Temple and Schur bounds for Ni₄ as a butterfly

All 4 sites are Ni²⁺ (s = 1). H = Σ J Sᵢ·Sⱼ over 5 bonds (model values, cm⁻¹):
J = 20 on 1–2, 1–3, 1–4
J = 18 on 2–3
J = 16 on 2–4
Bound E(S), the lowest energy of total spin S, and find the ground state's spin.

Bounds are rounded outwards (lower ones down, upper ones up), and the squared elements w and the terms of Schur's sum are rounded up. Errors and differences come from the printed numbers.

With S(…) summing spins, H is H₀ = 16 S₂·S(3,4) + 20 S₁·S(2,3,4) plus V = 2 S₂·S₃. If S(3,4) and S(2,3,4) have spins a and b, H₀ has Kambe's levels ε = −8 a(a+1) − 2 b(b+1) + 10 S(S+1) − 36. Also 2 S₂·S₃ ≥ −2×1×(1 + 1) = −4.

By Weyl, a sector's nth level is at least its nth ε − 4; ρ is this bound for n = 2. Its first Kambe state has ⟨H⟩ = η ≥ E, where each bond of V adds J × projection factors × the dot product of the groups it joins. V's squared elements w to other states follow from 6j symbols, and only nonzero ones are listed. Temple gives E ≥ η − Σw/(ρ − η) if η < ρ. The Schur complement gives E ≥ L if L < ρ and Σ w/(ε − 4 − L) ≤ η − L.

S = 0, 3 multiplets: (a, b) = (2, 1) at ε = −88, (1, 1) at −56, (0, 1) at −40.
  η = −88 + 2×(1/2)×(−3) = −91, and ρ = −60.
  To (1, 1) at −56: w = 2²×5/12 < 1.667
  Temple: E ≥ −91 − 1.667/31 ≥ −91.0538.
  Schur: L = −91.0537 works, as 1.667/31.0537 ≤ 0.05369 ≤ 0.0537.

S = 1, 6 multiplets: (a, b) = (2, 2) at ε = −76, (2, 1) at −68, (1, 2) at −44, (1, 1) at −36, …
  η = −76 + 2×(1/2)×(−1) = −77, and ρ = −72.
  To (1, 2) at −44: w = 2²×3/4 = 3
  Temple: E ≥ −77 − 3/5 ≥ −77.6000.
  Schur: L = −77.1031 works, as 3/29.1031 ≤ 0.10309 ≤ 0.1031.

Diagonalization certifies −91.049100 ≤ E(0) ≤ −91.049099. Errors from that upper end, relative to η − E ≈ −91 + 91.049099 = 0.049099, with Schur and Ritz keeping the lowest Kambe states exactly:
  Weyl: ≥ −92 (1937%)
  Temple: ≥ −91.0538 (9.6%)
  1 state: ≥ −91.0537 (9.4%), ≤ −91 (100%)
  2 states: ≥ −91.049113 (0.029%), ≤ −91.04894 (0.32%)
Second-order perturbation theory, −91 − 1.667/32 ≈ −91.0521, is too low by 6.1% of η − E.

For other spins Weyl gives E(2) ≥ −52 from (2, 3), E(3) ≥ 8 from (2, 3), E(4) ≥ 88 from (2, 3). So S = 0 is lowest, by between −77.1031 + 91.049099 = 13.945999 and −77 + 91.0491 = 14.0491 cm⁻¹.